An organic radical with 26 nuclei, in a field

An electron spin 1/2 has H = 700 Sᶻ + Σ A S·I (model values, MHz) with 1 × ¹⁴N (I = 1, A = 40), 4 × ¹⁹F (I = 1/2, A = 24), 2 × ¹H (I = 1/2, A = 12), 4 × ¹H (I = 1/2, A = 4), 6 × ²H (I = 1, A = −1) and 9 × ¹⁹F (I = 1/2, A = −15). Bound the lowest energy E at M = Sᶻ + Σ Iᶻ = −7, 0 and 5.

Bounds are rounded outwards (lower ones down, upper ones up), and the pieces' minima and the coefficients in Hψ/ψ are rounded down. Gains and percentages come from the printed bounds.

A star of bonds has no sign problem, so by Perron–Frobenius each group's total spin K is maximal in the lowest state, K = (1, 2, 1, 2, 6, 9/2). Give each a piece A S·K + βSᶻ − μm, with m = Sᶻ + Kᶻ. These sum to H − μM if Σβ = 700 + 5μ, and then E ≥ μM + the sum of their minima. Their lower Breit–Rabi levels are −A/4 − μm − ½√(A²(K+½)² + 2Aβm + β²), or AK/2 ± β/2 − μm in the stretched states m = ±(K+½). With μ = 0, β = (317, 247, 95, 41, 0, 0) gives E ≥ −180.858 − 149.521 − 54.208 − 24.838 − 3.000 − 33.750 = −446.175 at every M.

Barta's bound is E ≥ min Hψ/ψ for any ψ > 0, with the off-diagonal elements made negative. View a group as 2K qubits with n up, and take ψ = Π zⁿ. To the diagonal energy, flip-flops add −Σ|A|z(2K − n)/2 with the electron up, and −Σ|A|n/(2z) with it down.

M = −7. The basis state Sᶻ = −1/2, Kᶻ = (1, 2, 1, 0, −6, −9/2) gives E ≤ −(700 + 40×1 + 24×2 + 12×1 + 1×6 + 15×9/2)/2 = −436.75. With μ = −2 the minima are:
  A = 40, β = 312.3, at m = 1/2: −10 + 1 − ½√(60² + 12492 + 312.3²) ≥ −177.541
  A = 24, β = 246.7, at m = 3/2: −6 + 3 − ½√(60² + 17762.4 + 246.7²) ≥ −146.374
  A = 12, β = 93.9, at m = 1/2: −3 + 1 − ½√(18² + 1126.8 + 93.9²) ≥ −52.666
  A = 4, β = 60.1, at m = −1/2: −1 − 1 − ½√(10² − 240.4 + 60.1²) ≥ −31.461
  A = −1, β = −6.8, at m = −13/2 (stretched): −3 + 3.4 − 13 ≥ −12.600
  A = −15, β = −16.2, at m = −5 (stretched): −33.75 + 8.1 − 10 ≥ −35.650
So E ≥ −177.541 − 146.374 − 52.666 − 31.461 − 12.600 − 35.650 + 14 = −442.292. With z = (6.78, 6.78, 6.78, 4.79, 0.171, 0.945), Hψ/ψ is at least:
  electron up, Σn = 9: −448.384 + 155.6n₁ + 93.36n₂ + 46.68n₃ + 11.58n₄ − 0.415n₅ − 0.413n₆, least at (0, 0, 0, 0, 9, 0): −452.119
  electron down, Σn = 10: −332.75 − 22.95n₁ − 13.77n₂ − 6.885n₃ − 2.418n₄ − 2.424n₅ − 0.437n₆, least at (2, 4, 2, 0, 2, 0): −452.348
So E ≥ −452.348 by Barta. Diagonalizing 2031 states certifies [−438.51790, −438.51789], with ⟨Kᶻ⟩ ≈ (1.00, 2.00, 1.00, 0.0003, −6.00, −4.50).

M = 0. The basis state Sᶻ = −1/2, Kᶻ = (1, 2, 1, 2, −1, −9/2) gives E ≤ −(700 + 40×1 + 24×2 + 12×1 + 4×2 + 1×1 + 15×9/2)/2 = −438.25. With μ = 0.47 the minima are:
  A = 40, β = 300, at m = 1/2: −10 − 0.235 − ½√(60² + 12000 + 300²) ≥ −172.716
  A = 24, β = 235.35, at m = 3/2: −6 − 0.705 − ½√(60² + 16945.2 + 235.35²) ≥ −144.487
  A = 12, β = 89, at m = 1/2: −3 − 0.235 − ½√(18² + 1068 + 89²) ≥ −51.487
  A = 4, β = 39, at m = 3/2: −1 − 0.705 − ½√(10² + 468 + 39²) ≥ −24.558
  A = −1, β = 34, at m = −3/2: 0.25 + 0.705 − ½√(6.5² + 102 + 34²) ≥ −17.075
  A = −15, β = 5, at m = −5 (stretched): −33.75 − 2.5 + 2.35 ≥ −33.900
So E ≥ −172.716 − 144.487 − 51.487 − 24.558 − 17.075 − 33.900 = −444.223. With z = (6.49, 6.49, 6.49, 6.49, 6.49, 1.06), Hψ/ψ is at least:
  electron up, Σn = 16: −478.66 + 149.8n₁ + 89.88n₂ + 44.94n₃ + 14.98n₄ + 2.745n₅ + 0.45n₆, least at (0, 0, 0, 0, 7, 9): −455.395
  electron down, Σn = 17: −332.75 − 23.082n₁ − 13.849n₂ − 6.925n₃ − 2.309n₄ + 0.422n₅ + 0.424n₆, least at (2, 4, 2, 4, 5, 0): −455.286
So E ≥ −455.395 by Barta. Diagonalizing 4164 states certifies [−440.01091, −440.01090], with ⟨Kᶻ⟩ ≈ (1.00, 2.00, 1.00, 2.00, −1.00, −4.50).

M = 5. The basis state Sᶻ = −1/2, Kᶻ = (1, 2, 1, 2, 4, −9/2) gives E ≤ −(700 + 40×1 + 24×2 + 12×1 + 4×2 − 1×4 + 15×9/2)/2 = −435.75. With μ = 0.54 the minima are:
  A = 40, β = 299, at m = 1/2: −10 − 0.27 − ½√(60² + 11960 + 299²) ≥ −172.259
  A = 24, β = 235.7, at m = 3/2: −6 − 0.81 − ½√(60² + 16970.4 + 235.7²) ≥ −144.764
  A = 12, β = 89, at m = 1/2: −3 − 0.27 − ½√(18² + 1068 + 89²) ≥ −51.522
  A = 4, β = 39, at m = 3/2: −1 − 0.81 − ½√(10² + 468 + 39²) ≥ −24.663
  A = −1, β = 34, at m = 7/2: 0.25 − 1.89 − ½√(6.5² − 238 + 34²) ≥ −17.134
  A = −15, β = 6, at m = −5 (stretched): −33.75 − 3 + 2.7 ≥ −34.050
So E ≥ −172.259 − 144.764 − 51.522 − 24.663 − 17.134 − 34.050 + 2.7 = −441.692. With z = (6.56, 6.56, 6.56, 6.92, 32.7, 1.07), Hψ/ψ is at least:
  electron up, Σn = 21: −647.035 + 151.2n₁ + 90.72n₂ + 45.36n₃ + 15.84n₄ + 15.85n₅ + 0.525n₆, least at (0, 0, 0, 4, 8, 9): −452.15
  electron down, Σn = 22: −332.75 − 23.049n₁ − 13.83n₂ − 6.915n₃ − 2.29n₄ + 0.484n₅ + 0.49n₆, least at (2, 4, 2, 4, 10, 0): −452.318
So E ≥ −452.318 by Barta. Diagonalizing 2898 states certifies [−437.51751, −437.51750], with ⟨Kᶻ⟩ ≈ (1.00, 2.00, 1.00, 2.00, 4.00, −4.50).

Each bound's distance from the upper end of E's enclosure, relative to that end's gain below the basis state. The last two bounds optimize a log ψ that is quadratic in the n's:
M | gain | pieces | Barta | quadratic, lower | quadratic, upper
−7 | 1.76789 | 213% | 782% | −438.74 (13%) | −438.51773 (<0.01%)
0 | 1.7609 | 239% | 874% | −440.32 (18%) | −440.01068 (0.012%)
5 | 1.7675 | 236% | 837% | −437.76 (14%) | −437.51738 (<0.01%)